A ring of 24 squares around 1/2 of a flux quantum

· · · · A B ·
C D E F G H ·
I J ○ ○ K L M
N O P Q R S ·
T U V W X · ·

A flux f = 1/2 threads the hole ○, and the lettered unit squares are field-free, with Neumann walls. Bound the lowest eigenvalue λ₁ of the continuum magnetic Laplacian.

Bounds, including those on the difference between two levels, are rounded outwards (lower ones down, upper ones up). Gaps and that difference come from the printed bounds.

For an upper bound, let ψ have constant modulus, and let its phase change only across the strips from the hole to the outside: E and F of length 1; IJ, PV and QW of length 2; KLM of length 3. They add like resistors, to Σ1/length = 23/6, so λ₁ ≤ π²/(24×23/6) ≤ 0.108.

From below, split ψ into its means on the squares and a remainder, which costs at least π². That gives 1/λ₁ ≤ 1/a + 1/π², where a is the lowest level of the squares' graph Laplacian, with the phase π on OP and UV. Less 0.0413, that matrix has these Gaussian pivots:

square | neighbours | diagonal | pivot
A | B G | 1.9587 | 1.959
B | A H | 1.9587 | 1.448
C | D I | 1.9587 | 1.959
D | C E J | 2.9587 | 2.448
E | D F | 1.9587 | 1.550
F | E G | 1.9587 | 1.314
G | A F H K | 3.9587 | 2.507
H | B G L | 2.9587 | 1.538
I | C J N | 2.9587 | 2.294
J | D I O | 2.9587 | 1.626
K | G L R | 2.9587 | 2.355
L | H K M S | 3.9587 | 2.517
M | L | 0.9587 | 0.561
N | I O T | 2.9587 | 2.316
O | J N P U | 3.9587 | 2.534
P | O Q V | 2.9587 | 2.564
Q | P R W | 2.9587 | 2.569
R | K Q S X | 3.9587 | 2.924
S | L R | 1.9587 | 0.609
T | N U | 1.9587 | 1.358
U | O T V | 2.9587 | 1.286
V | P U W | 2.9587 | 1.248
W | Q V X | 2.9587 | 1.241
X | R W | 1.9587 | 0.00034

All 24 are positive, so a > 0.0413 and λ₁ ≥ 0.0411. On Crouzeix–Raviart triangles of diameter h:

h | edges | Liu's bound | linear Ritz | gap/Ritz | time
1 | 159 | 0.0442 | 0.0531 | 17% | 10 ms
1/2 | 606 | 0.0465 | 0.0502 | 7.4% | 30 ms
1/4 | 2364 | 0.0475 | 0.0490 | 3.1% | 50 ms
1/8 | 9336 | 0.04799 | 0.04856 | 1.2% | 0.2 s

Given Liu's bound on a higher level, Lehmann–Goerisch with quartic elements encloses two.

f | graph bound | given | λ₁ | λ₂ | strips' bound
1/10 | 0.00221 | λ₃ ≥ 0.384 | 0.002601 to 0.002603 | 0.1690 to 0.1691 | π²/2300 ≤ 0.00430
1/5 | 0.00880 | λ₃ ≥ 0.409 | 0.01028 to 0.01029 | 0.1482 to 0.1483 | π²/575 ≤ 0.0172
3/10 | 0.0192 | λ₃ ≥ 0.441 | 0.02258 to 0.02259 | 0.1225 to 0.1226 | 9π²/2300 ≤ 0.0387
2/5 | 0.0323 | λ₃ ≥ 0.47 | 0.03797 to 0.03798 | 0.09777 to 0.09778 | 4π²/575 ≤ 0.0687
9/20 | 0.0383 | λ₃ ≥ 0.479 | 0.04503 to 0.04504 | 0.08823 to 0.08824 | 81π²/9200 ≤ 0.0869
1/2 | 0.0411 | λ₃ ≥ 0.483 | 0.04827 to 0.04828 | 0.08415 to 0.08417 | π²/92 ≤ 0.108

At f = 1/2 they avoid crossing by 0.0358 to 0.0359, and the lower quartic state has these probabilities, in percent and uncertified:

  ·   ·   ·   · 3.7 4.2   ·
2.2 1.2 0.1 1.1 3.4 4.5   ·
3.0 2.6   ○   ○ 4.6 5.2 5.6
4.1 4.3 5.2 5.8 5.7 5.8   ·
4.8 5.1 5.6 6.0 6.2   ·   ·